Using the spin of an open shell in a 2-RDM bound: 7 electrons in 6 orbitals of CH₃CH₂···H···N=CH₂ with H1 1.09 Å from C2 and 2.31 Å from N

The reacting complex CH₃CH₂···H···N=CH₂, with H1 1.09 Å from C2 and 2.31 Å from N, in a straight line. Its heavy atoms lie in the xy plane. Bond lengths in Å: N–C10 1.25. We keep 7 electrons in 6 atom-centred combinations of ROHF/6-31G orbitals of the doublet, and freeze the other 26. They are 1 = s(H1), 2 = sp(C2→H1), 3 = sp(N), 4 = pz(N), 5 = pz(C10), 6 = p(N).

H = Σ h_pq E_pq + ½ Σ (pq|rs)(E_pq E_rs − δ_qr E_ps), where E_pq = a_p†a_q + b_p†b_q, and a and b annihilate up and down electrons. Our bounds are for this finite model, defined by these rounded integrals, with h_pq = h_qp, (pq|rs) = (qp|rs) = (rs|pq) and all others zero. All energies are in millihartree.
h11 = −1997, h22 = −1739, h33 = −3320, h44 = −3058, h55 = −1999, h66 = −2944, h12 = −439, h13 = −32, h16 = 22, h23 = 2, h26 = 3, h36 = 56, h45 = −113
(11|11) = 832, (11|22) = 491, (11|33) = 257, (11|44) = 237, (11|55) = 175, (11|66) = 243, (22|22) = 783, (22|33) = 176, (22|44) = 166, (22|55) = 135, (22|66) = 167, (33|33) = 770, (33|44) = 663, (33|55) = 301, (33|66) = 619, (44|44) = 734, (44|55) = 351, (44|66) = 617, (55|55) = 612, (55|66) = 345, (66|66) = 644
(12|12) = 14, (13|13) = 2, (16|16) = 2, (34|34) = 103, (35|35) = 3, (36|36) = 94, (45|45) = 6, (46|46) = 34, (56|56) = 1
(11|12) = 24, (11|13) = −15, (11|16) = 4, (11|23) = −3, (11|26) = 3, (11|36) = −36, (22|12) = −1, (22|13) = −10, (22|16) = 5, (22|23) = −2, (22|26) = 1, (22|36) = −17, (33|13) = −4, (33|16) = 8, (33|23) = 9, (33|26) = −6, (33|36) = −3, (33|45) = −22, (44|13) = −3, (44|16) = 10, (44|23) = 7, (44|26) = −7, (44|36) = −3, (44|45) = −17, (55|12) = 1, (55|13) = 1, (55|16) = 2, (55|23) = 1, (55|26) = −2, (55|45) = −11, (66|13) = −1, (66|16) = 10, (66|23) = 6, (66|26) = −7, (66|36) = −2, (66|45) = −14
(12|13) = −1, (12|16) = 1, (12|23) = −1, (12|26) = 1, (13|16) = −1, (13|36) = 1, (13|45) = 1, (14|34) = −1, (14|46) = 1, (16|36) = 3, (16|45) = −1, (23|36) = −1, (24|34) = 1, (24|46) = −1, (34|35) = −9, (46|56) = −1

How cheaply can we narrow the window on the energy E of the lowest doublet, and how much comes from its spin alone? The variational 2-RDM (two-electron reduced density matrix) lower bound, or bootstrap, is a semidefinite program. Its unknowns are the one- and two-body moments (expectation values), and it minimizes ⟨H⟩ under conditions that the true state meets. The moments that it finds, the minimizer, need not be those of any state. They can be taken real, and averaged over spin rotations and the changes of orbitals' signs that leave H unchanged. For an open shell, averaging over rotations makes the program smaller but the bound weaker. We start with the sum rules ⟨N⟩ = 7, ⟨E_pq N⟩ = 7⟨E_pq⟩ and ⟨S²⟩ = ¾, and with ⟨O†O⟩ ≥ 0 for every O that removes two electrons (the P condition), adds two (Q) or moves one (G). Our plan from the start is to take the state with Sz = S in place of the average over rotations. In the first step we compare that with some cheap conditions, and then we set a target for the gap. At each later step we try further conditions, going on to larger ones, up to a limit, if none gains much. We shortlist them by their results, and from that list keep the cheapest that meets the target, or else the cheapest that gains at least two thirds as much as the best.

For orbital 1, say, α1 = a1†a1, β1 = b1†b1, α1′ = 1 − α1, n1 = E11, m1 = 2 − n1, q1 = n1 − 1, S1 is its spin, and s1 projects on single occupation. A configuration lists the number of electrons in each orbital. The upper bound comes from a trial state, here the lowest doublet eigenvector, at −11806.542. Its main configurations, with their weights rounded down, are 112111 40.7%, 022111 18.6%, 202111 10.5%, 112201 9.5%, 112021 7.2%, 022201 4.5%. Numbers are computed in floating point unless they are called proved. Proved bounds are rounded outwards. Unproved energies and gains can be off by 1 in their last digit, as we round them so that they add up. Working uses the printed numbers, an expectation value given without working uses the unrounded moments, and a 0 may be a small number rounded.

Step 1. P, Q and G give −11810.091, which leaves a gap of 3.549. We show a few of the moments, rounded, in units of 10⁻⁴. We mostly pick ones that differ a lot from the trial state's, or that a test below depends on.
moment | meaning | trial state | minimizer
S1·S5 | spin correlation of s(H1) and pz(C10) | 3 | 15
S1·S6 | spin correlation of s(H1) and p(N) | −39 | −126
S4·S5 | spin correlation of pz(N) and pz(C10) | −5211 | −5277
S4·S6 | spin correlation of pz(N) and p(N) | 633 | 972
S5·S6 | spin correlation of pz(C10) and p(N) | −721 | −909
E61 | an electron from s(H1) to p(N) | −700 | −778
E43² | a pair from sp(N) to pz(N) | −268 | −369
Against the trial state, the minimizer changes the terms of H that move no electrons by −2.90. Among the others, it saves most on moving an electron from s(H1) to p(N) (−1.10), then a pair from sp(N) to pz(N) (−1.04), then an electron from sp(N) to s(H1) (−0.55).

In this step we search separately for inequalities that involve the total spin, and reserve up to two numbered tests for them, even if other kinds of test promise more. To find the other numbered tests, we scan thousands of simple inequalities and equations at the minimizer, and pick a few that it breaks, favouring short ones with a large estimated gain. For contrast, we sometimes add one that it meets.

(1) Let T = S4 + S5, the spin of pz(N) and pz(C10), and R = S − T. They must couple to spin ½, so T·S = ½(S² + T² − R²) is 0 if T² = 0, and otherwise has these ranges: T² = ¾, −¼ to ¾; T² = 2, −½ to 1. So T² − T·S ≥ 0.
⟨T·R⟩ = ⟨S1·S4 + S2·S4 + S3·S4 + S4·S6 + S1·S5 + S2·S5 + S3·S5 + S5·S6⟩ = −18 + 2 + 8 + 972 + 15 + (−2) + (−4) + (−909) = 64
With T·S = T² + T·R, ⟨T² − T·S⟩ = ⟨−T·R⟩ = −64, which is impossible. The trial state gives 89. Mixing in 64/153 ≈ 42% of the trial state would repair it, so alone it can close at most that much of the gap.

(2) While p(N) holds one electron, the other orbitals have spin 0 or 1, to make ½ in all. Then S6·S = ½(S² + S6² − (S − S6)²) is ¾ or −¼. So S6·S ≤ ¾ s6.
⟨S6·S⟩ = ⟨¾ s6 + S1·S6 + S2·S6 + S3·S6 + S4·S6 + S5·S6⟩ = ¾(9887) + (−126) + 42 + 2 + 972 + (−909) ≈ 7396
⟨¾ s6 − S6·S⟩ = ¾(9887) − 7396 = 19.25, so it holds. The trial state gives 88.

(3) W = 5 S4·S5 − 3 S4·S6 vanishes unless pz(N) has an unpaired electron. If only orbital 5 has one too, W ≥ −15/4, and if only 6 has, W ≥ −¾. If both have, W is ½ in the quartet and −4 or 3 in the doublets. So W ≥ −4 s4.
⟨4 s4 + 5 S4·S5 − 3 S4·S6⟩ = 4(7074) + 5(−5277) − 3(972) = −1005, which is impossible. The trial state gives 310.

Erdahl's T1 condition is ⟨O†O + OO†⟩ ≥ 0 for any sum O of products of three annihilators. The three-body terms cancel. T2 is like T1, but for products of a creator followed by two annihilators. T2′ extends T2 by letting each of its two squares add its own single annihilators, on any of the same orbitals, to O. Braces limit O to some orbitals. Three sets in braces give the orbitals for each of O's three factors. Doublet or quartet limits O to that spin. We can ask that a few orbitals have a positive reduced density matrix, with only the electron numbers and spins that the other orbitals can complete. Its higher moments are new unknowns, shared with any other condition on those orbitals.
A condition's cost is its number of Lagrange multipliers: one for an equation or inequality, and r(r + 1)/2 for each spin block with r rows, which makes 2034 for P, Q and G. Its least eigenvalue is that of its matrix at the current minimizer, in the moments' units, with a row for each distinct product of operators. Its gain is the rise in the bound when we add it and solve again. A density matrix has a row for each allowed state. Higher moments are chosen to make the least eigenvalue as large as possible, even where kept conditions share them.
Instead of averaging over rotations, we can take the member |ψ⟩ of the multiplet with Sz = S. Its up and down moments are then separate unknowns, the sum rules say that N↑ − 4, N↓ − 3 and S₊ = Σ a_p†b_p annihilate it, and each block has one change in Sz instead of one spin.
To search for good orbitals for a type of condition, we estimate the gains of many choices, solve with up to three of the most promising, and list the best. Other candidates may just take the orbitals of a numbered test. In all we solve with 12 conditions, and list 10.
condition | cost | least eigenvalue | gain
(1) alone | 1 | – | 0.056
(2) alone | 1 | – | 0.000
(1) for every choice of orbitals | 15 | – | 0.056
T2′ on {4,5} | 81 | −15 | 0.089
density matrix of {4,5,6} | 104 | −20 | 2.181
(3) for every choice of orbitals | 120 | – | 1.007
quartet T1 | 210 | −27 | 0.516
density matrices of {1,4,5}, {2,4,5}, {3,4,5} and {4,5,6} | 416 | −20 | 2.389
T2 on {1,4,5,6}†{4,5}{2,4,5,6} | 1386 | −240 | 2.131
P, Q and G for Sz = S | 5772 | – | 2.997
Taking Sz = S gains most in this table, but we put a low cap on the others' cost. Adding all of T1 instead would gain 2.628 at a cost of 2695. As planned, we take Sz = S from now on, and the gap falls to 0.552. We set a target of 0.07.

Step 2. The unit is now 10⁻⁵.
moment | meaning | trial state | minimizer
m3q4 | holes in sp(N) times excess electrons in pz(N) | 390 | 507
α1 − β1 | spin density of s(H1) | −287 | −696
α2 − β2 | spin density of sp(C2→H1) | 765 | 1233
S1·S6 | spin correlation of s(H1) and p(N) | −388 | −780
E61 | an electron from s(H1) to p(N) | −6998 | −7307

The negative eigenvalues of the whole T1 matrix, over spin orbitals, add up to −1929 in those units, with most weight on products of the orbitals 126 (8%), 124 (8%), 345 (7%) and 125 (7%). Those of T2 add up to −12311, led by 2†12 (3%), 1†12 (3%), 5†45 (3%) and 3†13 (3%).

(4) X = β4 + β5 − β3′ takes integer values, so X(X − 1) ≥ 0.
⟨½X(X − 1)⟩ = ⟨β3′ − β3′β4 − β3′β5 + β4β5⟩ = 526 − 348 − 323 + 121 = −24, which is impossible. The trial state gives 2.

(5) In a doublet, the spins of pz(N) and pz(C10) are correlated equally along every axis, since 3 S4z S5z − S4·S5 has spin 2, which can't couple ½ to ½.
⟨3 S4z S5z − S4·S5⟩ = ⟨½ α4α5 − ½ β4α5 − ½ α4β5 + a4†b5†b4a5 + ½ β4β5⟩ = ½(768) − ½(30620) − ½(39712) + 34702 + ½(121) = −19.5, which is impossible.

Spin-resolved P, Q and G count only the part of O|ψ⟩ whose spin equals its Sz = M ≥ 0. With O′ = [S₊, O] and O″ = [S₊, O′], its squared norm is ⟨O†O⟩ − ⟨O′†O′⟩/(2M + 2) + ⟨O″†O″⟩/(2(2M + 2)(2M + 3)). The quadrupole sum rules say that all two-body operators of spin 2 have zero expectation in a doublet.
We solve with 14 conditions, and list 11.
condition | cost | least eigenvalue | gain
(4) for every choice of orbitals | 20 | – | 0.017
T2 on {1,2} | 116 | 28 | 0.000
quadrupole sum rules | 120 | – | 0.079
density matrix of {3,4,5} | 218 | – | 0.101
T2 on {3,6}†{1,2}{1,6} | 462 | −23 | 0.027
spin-resolved Q | 786 | −33 | 0.023
spin-resolved P | 786 | −8.4 | 0.002
T2′ on {3,6}†{1,6}{2,6} | 854 | −23 | 0.031
density matrices of {1,2,3}, {1,2,6}, {3,4,5} and {4,5,6} | 872 | – | 0.295
T1 on {3,4}{3,4,5}{2,4,5,6} | 1048 | −52 | 0.098
spin-resolved G | 3294 | −186 | 0.075
We keep the density matrices of {1,2,3}, {1,2,6}, {3,4,5} and {4,5,6}, and the gap falls to 0.257.

Step 3.
moment | meaning | trial state | minimizer
α1 − β1 | spin density of s(H1) | −287 | −520
α2 − β2 | spin density of sp(C2→H1) | 765 | 1032
S1·S6 | spin correlation of s(H1) and p(N) | −388 | −685
S2·S6 | spin correlation of sp(C2→H1) and p(N) | 372 | 637
E61 | an electron from s(H1) to p(N) | −6998 | −7182

The negative eigenvalues of T1 add up to −1150, led by 125 (14%), 124 (13%), 346 (6%) and 126 (6%). Those of T2 add up to −5301, led by 4†45 (3%), 5†45 (3%), 5†12 (3%) and 1†24 (3%).

(6) In a doublet, the spins of s(H1) and sp(C2→H1) are correlated equally along every axis, since S1·S2 − 3 S1z S2z has spin 2, which can't couple ½ to ½.
⟨S1·S2 − 3 S1z S2z⟩ = ⟨−½ α1α2 + ½ β1α2 + ½ α1β2 − a1†b2†b1a2 − ½ β1β2⟩ = −½(593) + ½(29603) + ½(28859) − 28790 − ½(302) = −6.5, which is impossible.

(7) This tests the amplitude for moving an electron from sp(N) to s(H1) with the T1 operators u = b1b2a6, v = b1a6b6, w = b2a6b6 and x = b2b3a6, writing (u,v) for ⟨u†v + vu†⟩.
(u,u) = ⟨β1β2α6 + β1′β2′α6′⟩ = ⟨1 − β1 − β2 − α6 + β1β2 + β1α6 + β2α6⟩ = 312
(v,v) = ⟨β1α6β6 + β1′α6′β6′⟩ = ⟨1 − β1 − α6 − β6 + β1α6 + β1β6 + α6β6⟩ = 173
(w,w) = ⟨β2α6β6 + β2′α6′β6′⟩ = ⟨1 − β2 − α6 − β6 + β2α6 + β2β6 + α6β6⟩ = 162
(x,x) = ⟨β2β3α6 + β2′β3′α6′⟩ = ⟨β3′ − β2β3′ + β2α6 − β3′α6⟩ = 54621
(u,v) = ⟨b6†b2 − b6†b2β1 − b6†b2α6⟩ = −14
(u,w) = ⟨−b6†b1 + b6†b1β2 + b6†b1α6⟩ = −40
(u,x) = ⟨b1†b3 − b1†b3β2 − b1†b3α6⟩ = −4006
(v,w) = ⟨−b2†b1 + b2†b1α6 + b2†b1β6⟩ = −152
(v,x) = ⟨−b1†b6†b3b2⟩ = −696
(w,x) = ⟨b6†b3 − b6†b3β2 − b6†b3α6⟩ = 505
For O = 13u + 10v + 7w + x, (O,O) = 169(312) + 100(173) + 49(162) + 54621 + 260(−14) + 182(−40) + 26(−4006) + 140(−152) + 20(−696) + 14(505) = −10619, which is impossible. The trial state gives 2289.

We solve with 22 conditions, and list 12. From a long list like this one we also drop some at random, but never the best of all.
condition | cost | least eigenvalue | gain
(7) with any coefficients | 10 | −34 | 0.008
T2 on {1,2} | 116 | 24 | 0.000
quadrupole sum rules | 120 | – | 0.024
T1 on {6}{1,2}{2,3,6} | 168 | −39 | 0.012
T1 on {1,3}{1,2,6}{2,3,6} | 526 | −32 | 0.054
spin-resolved Q | 786 | −6.2 | 0.004
spin-resolved P | 786 | −22 | 0.001
density matrices of {1,2,4}, {1,2,5}, {1,3,6} and {2,3,6} | 872 | – | 0.014
T2′ on {1,2,4,5,6}†{4}{4,5,6} | 2180 | −29 | 0.002
T1 on {1,2,6}{1,3,5,6}{2,3,5,6} | 2462 | −45 | 0.076
T1 on {1,2,3,5,6} | 2660 | −45 | 0.076
spin-resolved G | 3294 | −60 | 0.021
We keep T1 on {1,3}{1,2,6}{2,3,6}, and the gap falls to 0.203.

Step 4.
moment | meaning | trial state | minimizer
α1 − β1 | spin density of s(H1) | −287 | −480
α2 − β2 | spin density of sp(C2→H1) | 765 | 988
S1·S6 | spin correlation of s(H1) and p(N) | −388 | −624
S2·S6 | spin correlation of sp(C2→H1) and p(N) | 372 | 590
E61 | an electron from s(H1) to p(N) | −6998 | −7143
Against the trial state, the minimizer changes the terms of H that move no electrons by −0.177. Among the others, it saves most on moving an electron from s(H1) to p(N) (−0.180), then an electron from sp(N) to s(H1) (−0.123).

The negative eigenvalues of T1 add up to −1272, led by 125 (18%), 124 (18%), 224 (7%) and 115 (7%). Those of T2 add up to −5718, led by 1†24 (5%), 2†15 (5%), 2†14 (5%) and 1†25 (5%).

(8) In a doublet, the spins of pz(N) and p(N) are correlated equally along every axis, since S4·S6 − 3 S4z S6z has spin 2, which can't couple ½ to ½.
⟨S4·S6 − 3 S4z S6z⟩ = ⟨−½ α4α6 + ½ β4α6 + ½ α4β6 − a4†b6†b4a6 − ½ β4β6⟩ = −½(56308) + ½(47135) + ½(710) − (−4233) − ½(120) = −58.5, which is impossible.

We solve with 17 conditions, and list 12.
condition | cost | least eigenvalue | gain
quadrupole sum rules | 120 | – | 0.026
density matrix of {1,3,6} | 218 | – | 0.012
spin-resolved P | 786 | −59 | 0.001
spin-resolved Q | 786 | −3.7 | 0.004
density matrices of {1,2,4}, {1,2,5}, {1,3,6} and {2,3,6} | 872 | – | 0.013
T2 on {1,3,6} | 1422 | −10 | 0.005
T2′ on {2,4,5}†{6}{1,2,4,5,6} | 2606 | −14 | 0.004
T1 on {1,3,4,5,6} | 2660 | −24 | 0.031
spin-resolved G | 3294 | −60 | 0.015
T2 on {4,5}†{2,3,6}{1,2,3,4,5,6} | 6762 | −54 | 0.016
all of T1 | 8610 | −197 | 0.091
T2 on {1,3,4,5}†{2,6}{1,2,3,4,5,6} | 14904 | −54 | 0.046
We keep all of T1, and the gap falls to 0.112.

Step 5.
moment | meaning | trial state | minimizer
α1 − β1 | spin density of s(H1) | −287 | −508
α2 − β2 | spin density of sp(C2→H1) | 765 | 1015
S1·S6 | spin correlation of s(H1) and p(N) | −388 | −593
S2·S6 | spin correlation of sp(C2→H1) and p(N) | 372 | 567
E61 | an electron from s(H1) to p(N) | −6998 | −7089

The negative eigenvalues of T2 add up to −742, led by 4†55 (8%), 5†44 (8%), 5†45 (7%) and 4†45 (7%).

(9) In a doublet, the spins of sp(N) and pz(C10) are correlated equally along every axis, since 3 S3z S5z − S3·S5 has spin 2, which can't couple ½ to ½.
⟨3 S3z S5z − S3·S5⟩ = ⟨−½ α3′α5 + ½ β3′α5 + ½ α3′β5 + a3†b5†b3a5 − ½ β3′β5⟩ = −½(260) + ½(237) + ½(256) + 27 − ½(304) = −8.5, which is impossible.

condition | cost | least eigenvalue | gain
quadrupole sum rules | 120 | – | 0.009
spin-resolved Q | 786 | −2.5 | 0.002
spin-resolved P | 786 | 0.01 | 0.000
density matrices of {1,2,4}, {1,2,5}, {1,3,6} and {2,3,6} | 872 | – | 0.007
spin-resolved G | 3294 | −34 | 0.006
T2 on {1,3,4,5}†{2,6}{1,2,3,4,5,6} | 14904 | −3.9 | 0.003
T2 on {3,4,5,6}†{1,4,5,6}{3,4,5,6} | 19196 | −4.2 | 0.007
T2 on {1,3,4,5,6}†{1,3,4,5}{1,3,5,6} | 29940 | −8.7 | 0.022
T2′ on {1,3,4,5,6} | 36960 | −16 | 0.065
The last addition has cut the gain of T2 on {1,3,4,5}†{2,6}{1,2,3,4,5,6} from 0.046 to 0.003. We keep T2′ on {1,3,4,5,6}, and the gap falls to 0.047.

That meets the target. All three spin-resolved conditions and the quadrupole sum rules, in place of our additions, would leave 0.398. Leaving out each addition in turn would lose 0.019, 0.000, 0.017 and 0.065. So all of T1, the costliest that the target can spare, could now be dropped, which would save 8610 and leave a gap of 0.064. For comparison, P, Q and G for Sz = S would leave 0.202 with all of T1 at a cost of 8610, or 0.004 with all of T2′ at a cost of 109632.

For the conditions that we kept, the Lagrange multipliers write H as a constant plus terms with nonnegative expectation values (a sum-of-squares certificate, too long to print). Rounding them and the trial state, checking in exact arithmetic and rounding the result outwards proves −11806.589 ≤ E ≤ −11806.541.
Evaluating the certificate in the trial state shows where the remaining gap is, rounded so as to add up: 0.002 in Q, 0.013 in G, 0.003 in the density matrices of {1,2,3}, {1,2,6}, {3,4,5} and {4,5,6}, 0.011 in all of T1 and 0.018 in T2′ on {1,3,4,5,6}. The other conditions have under 0.001 each.